Lower bounds from spin-reflection positivity for [7]dendralene in the Pariser–Parr–Pople model

The molecule is C₁₄H₁₆, with the SMILES C=CC(=C)C(=C)C(=C)C(=C)C(=C)C=C. Its 14 carbons, numbered in that order, have one π orbital each, and the 13 bonds are 1–2–3–4, 5–6, 7–8, 9–10, 11–12, 13–14, 3–5, 5–7, 7–9, 9–11 and 11–13. The Hamiltonian is H = −t Σ hᵢⱼ + U Σ nᵢ↑nᵢ↓ + Σ Vᵢⱼ(nᵢ − 1)(nⱼ − 1), where hᵢⱼ = Σσ (c†ᵢσ cⱼσ + h.c.) hops along a bond. Here t = 2.4 eV and U = 11.13 eV. The geometry is idealized as flat, with bonds of 1.4 Å and 120° angles; 1–2–3–5, 2–3–5–7, 3–5–7–9, 5–7–9–11, 7–9–11–13 and 9–11–13–14 are trans. The last sum has each pair of atoms once. At r Å apart, Vᵢⱼ is the Mataga–Nishimoto form U/(1 + Ur/14.4) rounded to 0.01 eV, which at the shortest distances gives 5.35 eV at 1.40 Å, 3.87 eV at 2.425 Å and 3.52 eV at 2.80 Å.

E(M) is the lowest energy of this finite lattice model with 14 π electrons and Sᶻ = M, that is, with total spin at least M. We certify these energies and the spin gap.

Bounds are rounded outwards (lower ones down, upper ones up), unless marked ≈. Differences and percentages come from the printed numbers, and errors marked < are rounded up.

Atoms 1, 3, 6, 7, 10, 11 and 14 form one sublattice, against seven in the other, and we start from half the difference, M = 0. Exchange particles and holes for the down spins, with a sign on one sublattice. A state becomes a 3432×3432 matrix W, indexed by the occupations a of seven up electrons and b of seven down holes. H acts as L(W) = TW + WT + D∘W, where T is the spinless hopping, ∘ multiplies entries, and D(a, b) = ½Σᵢⱼ Vᵢⱼ(aᵢ − bᵢ)(aⱼ − bⱼ) with Vᵢᵢ = 11.13 eV. Moving one electron from atom 1 to 2 costs D = 11.13 − 5.35 = 5.78 eV. The matrix V has no eigenvalue below 4.49 eV, so the cross term −a·Vb is minus a Gram matrix.

Replacing a Hermitian W by |W| can't raise that term and changes no other, so some lowest state has W₀ ⪰ 0 (Lieb). If W ≻ 0 and L(W) ⪰ eW, then E(0) tr(W₀W) = tr(W₀L(W)) ≥ e tr(W₀W). This matrix form of Barta's bound needs only 3432×3432 factorizations for 11,778,624 amplitudes. The Hückel levels are ±5.4848, ±4.6364, ±3.4882, ±2.4000, ±1.6513, ±1.2423 and ±1.0502 eV. W = 1 has L(W) = 2T, so the lowest seven give e ≈ 2×(−19.9532) = −39.9064 eV. The best determinant found gives −20.5686 eV and a converged Lanczos vector −23.8422 eV. Errors below are measured from the latter, as shares of the correlation energy between the two, 3.2736 eV.

The matrix exp(−βT) is a projected spin-density-wave state, and multiplying its entries by exp(−gD), a Jastrow factor, keeps it positive (β and g are in 1/eV). With tr W² = 1 and δ = 10⁻⁷ added to the diagonal, the largest e and the Rayleigh quotient bracket E(0) (a dash is below −100):

β | g = 0 | g = 0.05 | g = 0.07
0.3 | [−81, −20.9] | [−26.4, −20.1] | [−27.3, −19.4]
0.5 | [–, −21.0] | [−31.7, −22.4] | [−25.0, −22.3]
1.5 | [–, −18.8] | [−82, −22.4] | [−59, −23.11]

The best lower bound here, at β = 0.5 and g = 0.07, errs by 35%, and the best upper bound, at β = 1.5 and g = 0.07, by 22%. The latter state's own lower bound is worse than that of W = 1. Lanczos vectors grown from W = 1 needn't be positive, so δ is tuned for their lower bounds.

steps | least eigenvalue of W | δ | E(0) ≥ | error | E(0) ≤ | error
8 | −0.01 | 0.03 | −26.57 | 83% | −22.409 | 44%
16 | −0.004 | 0.1 | −33.78 | 304% | −23.8322 | 0.31%
32 | −2×10⁻⁶ | 3×10⁻⁵ | −26.11 | 69% | −23.8422 | <0.004%

After 100 Lanczos steps, W's eigenvalues begin 0.755, 0.299, 0.259, 0.225 and 0.194, and 348 of the 3432 are below 10⁻⁷. With δ = 10⁻¹⁰ it proves −23.8425 ≤ E(0) ≤ −23.8422 eV, in 370 s. Other sectors go the same way.

M | size of W | free electrons | E(M) ≥ | E(M) ≤ | E(M) − E(M − 1)
0 | 3432 | −39.9064 | −23.8425 | −23.8422 | –
1 | 3003 | −37.8060 | −22.5274 | −22.5273 | [1.3148, 1.3152]
2 | 2002 | −35.3214 | −21.0078 | −21.0077 | [1.5195, 1.5197]
3 | 1001 | −32.0188 | −19.1074 | −19.1073 | [1.9003, 1.9005]
4 | 364 | −27.2188 | −16.4004 | −16.4003 | [2.7069, 2.7071]
5 | 91 | −20.2424 | −12.1727 | −12.1725 | [4.2276, 4.2279]
6 | 14 | −10.9696 | −6.4841 | −6.4840 | [5.6884, 5.6887]
7 | 1 | 0.0000 | 0.0000 | 0.0000 | [6.4840, 6.4841]

So the ground state is a singlet, and the lowest state of higher spin is 1.3148 to 1.3152 eV above it, against 2.1004 eV for free electrons.